A dodecomino in the magnetic field B = 1.5

· ■ ■ ■ ■
■ ■ ■ ■ ·
■ ■ ■ · ·
■ · · · ·

These unit squares have the origin at the picture's lower left corner. Bound the lowest eigenvalue λ₁ of the continuum (−i∇ − A)², with curl A = B and hard walls.

Bounds, including that on |A|, are rounded outwards (lower ones down, upper ones up). Percentages come from the printed bounds.

The flux is 1.5×12/2π = 2.86 quanta. Take A = B(0.1x − 0.6y + 1.2, 0.4x − 0.1y − 0.5).

hull corner | A/B | squared
(5, 3) | (−0.1, 1.2) | 1.45
(5, 4) | (−0.7, 1.1) | 1.7
(1, 4) | (−1.1, −0.5) | 1.46
(0, 3) | (−0.6, −0.8) | 1
(0, 0) | (1.2, −0.5) | 1.69
(1, 0) | (1.3, −0.1) | 1.7
(3, 1) | (0.9, 0.6) | 1.17

So |A| ≤ 1.31B, and by the triangle inequality no √λₙ moves faster than 1.31 per unit of B. If the bound so carried for level n exceeds Ritz value n − 1, Lehmann–Goerisch restores tight lower bounds below n. Each step thus spends at least one level. At B = 0, where Lehmann–Goerisch starts the chain from Liu's bound on a higher level, 2.2949 ≤ λ₁ ≤ 2.2952. Each row carries one bound to the next field, checks it against the Ritz value below it, and encloses λ₁ there.

at the old B | new B | carried bound | Ritz | λ₁
λ₁₉ ≥ 27.58 | 0.15 | (√27.58 − 0.1965)² ≥ 25.55 | λ₁₈ ≤ 25.24 | 2.297 to 2.299
λ₁₈ ≥ 25.07 | 0.21 | (√25.07 − 0.0786)² ≥ 24.28 | λ₁₇ ≤ 24.18 | 2.300 to 2.302
λ₁₇ ≥ 23.96 | 0.26 | (√23.96 − 0.0655)² ≥ 23.32 | λ₁₆ ≤ 23.05 | 2.304 to 2.305
λ₁₆ ≥ 22.90 | 0.39 | (√22.90 − 0.1703)² ≥ 21.29 | λ₁₅ ≤ 21.18 | 2.315 to 2.317
λ₁₅ ≥ 21.06 | 0.48 | (√21.06 − 0.1179)² ≥ 19.99 | λ₁₄ ≤ 19.84 | 2.326 to 2.327
λ₁₄ ≥ 19.76 | 0.55 | (√19.76 − 0.0917)² ≥ 18.95 | λ₁₃ ≤ 18.87 | 2.336 to 2.337
λ₁₂ ≥ 18.64 | 0.72 | (√18.64 − 0.2227)² ≥ 16.76 | λ₁₁ ≤ 16.66 | 2.365 to 2.366
λ₁₁ ≥ 16.57 | 0.88 | (√16.57 − 0.2096)² ≥ 14.90 | λ₁₀ ≤ 14.82 | 2.400 to 2.401
λ₁₀ ≥ 14.74 | 0.99 | (√14.74 − 0.1441)² ≥ 13.65 | λ₉ ≤ 13.60 | 2.428 to 2.429
λ₉ ≥ 13.50 | 1.03 | (√13.50 − 0.0524)² ≥ 13.11 | λ₈ ≤ 13.02 | 2.439 to 2.440
λ₈ ≥ 12.96 | 1.16 | (√12.96 − 0.1703)² ≥ 11.76 | λ₇ ≤ 11.64 | 2.477 to 2.478
λ₇ ≥ 11.56 | 1.25 | (√11.56 − 0.1179)² ≥ 10.77 | λ₆ ≤ 10.67 | 2.506 to 2.507
λ₆ ≥ 10.59 | 1.39 | (√10.59 − 0.1834)² ≥ 9.429 | λ₅ ≤ 9.241 | 2.555 to 2.556
λ₅ ≥ 9.182 | 1.5 | (√9.182 − 0.1441)² ≥ 8.329 | λ₄ ≤ 7.580 | 2.59749 to 2.59782

After 14 steps with 1716 quintic functions (4.2 s), 2.59749 ≤ λ₁ ≤ 2.59782, a width of 0.11% of the magnetic shift, which is about 2.59782 − 2.2949 = 0.30292. Also 4.131 ≤ λ₂ ≤ 4.132 and 6.092 ≤ λ₃ ≤ 6.095. The Landau bound λ₁ ≥ B reaches 58% of λ₁, and the diamagnetic bound, which is the field-free 2.2949, reaches 88%. Uncertified, the field-free state has the position covariance C ≈ [0.410, 0.139; 0.139, 0.299], so its shift B² det C/tr C ≈ 0.328 in the best linear gauge is 1.08 times the true one.